Deep tunnelling of CD₃ in dichlorofluoro(methyl)silane

The CD₃ group of dichlorofluoro(methyl)silane (SMILES C[Si](F)(Cl)Cl) turns about its C–Si bond. In cm⁻¹, on 2π-periodic functions,

H = −2.68 d²/dφ² + V, V = 572(1 − cos 3φ)/2 + (1 − cos 6φ)/2.

V was fitted to MP2/def2-TZVP energies along a relaxed scan, and F = 2.68 comes from the reduced moment of inertia; the rounded numbers define H.

The ground state, of energy E₀, has period 2π/3. The lowest level whose state gains a phase exp(2πi/3) over that angle lies higher by δ. Bound δ without subtracting two energies. All claims are about this model, not about experiment.

Bounds on E₀, δ and the integrals M and R are rounded outwards (lower ones down, upper ones up), but the tabulated q± and ψ± to the nearest. Ratios, percentages and bounds on δ come from the printed numbers.

Put θ = 3φ, let ψ be the ground state, and write M = ∫ψ² dθ and R = ∫ψ⁻² dθ over one period. Write the other state as fψ, with f(θ + 2π) = exp(2πi/3)f(θ). Then δ = min 24.12∫ψ²|f′|²/∫ψ²|f|². Over any period f changes by √3|f|, so by Cauchy–Schwarz 3|f|² ≤ R∫ψ²|f′|², and δ ≥ 72.36/(MR). Since 4·1 < 572, V rises all the way from θ = 0 to π, and ψ falls. Now try f = 1 + (exp(2πi/3) − 1)t, with t(θ) = R⁻¹∫₀^θ ψ⁻². It has |f|² = 1 − 3t(1 − t), and ψ²t ≤ θ/R up to π, so ∫ψ²|f|² ≥ M − 3π²/R and δ ≤ 72.36/(MR − 3π²).

A rough E₀ is enough. With c = cos θ, exp(2.3c) has local energy 159.4052 − 230.524c + 126.5948c² ≥ 54.4, which is Barta's lower bound. The state cos^8(θ/2) has ⟨c⟩ = 8/9 and energy 24.12·8²/60 + 572/18 + 17/(9·10) ≈ 25.73 + 31.78 + 0.19. So 54.4 ≤ E₀ ≤ 57.7.

Start at the barrier top with ψ = 1, ψ′ = 0, and follow ψ″ = qψ, q = (V − E₀)/24.12, into the well. By Sturm's comparison a larger q makes ψ larger. On 6 steps of 30°, use q₊ = (max V − 54.4)/24.12 or q₋ = (min V − 57.7)/24.12, with values of ψ± at each step's end:

θ | V | q₋ | q₊ | ψ₋ | ψ₊
180° to 150° | 572.0 to 533.9 | 19.74 | 21.46 | 5.17 | 5.70
150° to 120° | 533.9 to 429.8 | 15.42 | 19.88 | 42.6 | 59.5
120° to 90° | 429.8 to 287.0 | 9.507 | 15.56 | 242 | 500
90° to 60° | 287.0 to 143.8 | 3.568 | 9.643 | 834 | 2870
60° to 30° | 143.8 to 38.6 | −0.7933 | 3.704 | 1600 | 10000
30° to 0° | 38.6 to 0.0 | −2.392 | −0.6564 | held | 19600

The first entries are cosh(4.443π/6) and cosh(4.632π/6). ψ₋ is held constant from the step on which it would turn down, since the true ψ keeps rising. Integrating exactly, M ≤ 2∫ψ₊² ≤ 2.88×10⁸ and R ≤ 2∫ψ₋⁻² ≤ 0.451, which already proves δ ≥ 5.57×10⁻⁷ cm⁻¹. The table refines the steps, and its starred rows use 57.355 ≤ E₀ ≤ 57.356, from 11 plane waves and a Schur complement.

steps | M | R | δ | upper/lower | time
6 | [4620000, 2.88×10⁸] | [0.431, 0.451] | [5.57×10⁻⁷, 3.64×10⁻⁵] | 65 | 1 ms
20 | [2.22×10⁷, 8.21×10⁷] | [0.4324, 0.4364] | [2.01×10⁻⁶, 7.54×10⁻⁶] | 3.8 | 2 ms
100 | [3.60×10⁷, 5.17×10⁷] | [0.4329, 0.4348] | [3.21×10⁻⁶, 4.65×10⁻⁶] | 1.45 | 8 ms
500 | [3.96×10⁷, 4.71×10⁷] | [0.4331, 0.4347] | [3.53×10⁻⁶, 4.22×10⁻⁶] | 1.20 | 30 ms
2500 | [4.04×10⁷, 4.62×10⁷] | [0.4331, 0.4346] | [3.60×10⁻⁶, 4.14×10⁻⁶] | 1.15 | 200 ms
2500* | [4.098×10⁷, 4.138×10⁷] | [0.434402, 0.434420] | [4.025×10⁻⁶, 4.065×10⁻⁶] | 1.0099 | 200 ms
20000* | [4.1151×10⁷, 4.1203×10⁷] | [0.4344096, 0.4344123] | [4.0426×10⁻⁶, 4.0479×10⁻⁶] | 1.0013 | 1.4 s

At 2500 steps the rough E₀ accounts for 93% of ln(upper/lower). In the end E₀ is known to 0.001 cm⁻¹ and δ to 5.3×10⁻⁹, or 0.13% of itself; subtraction would need both levels to 11 digits (uncertified, it gives 4.0452×10⁻⁶). Half a tunnelling period of the CD₃ group in dichlorofluoro(methyl)silane is about 4.1×10⁻⁶ s. Mathieu's deep-well formula 144.72·√(2/π)·s^(3/4)·exp(−4√s), with s = 572/24.12 ≈ 23.7148 and the term 1(1 − cos 6φ)/2 ignored, gives 4.31×10⁻⁶, or 1.07 times the lower bound.

Gaps and ratios use the printed bounds unless stated. Intermediate decimals and uncertified values are each rounded from full precision. The final bounds are the row with 20000 steps, and the worked staircase is the first row.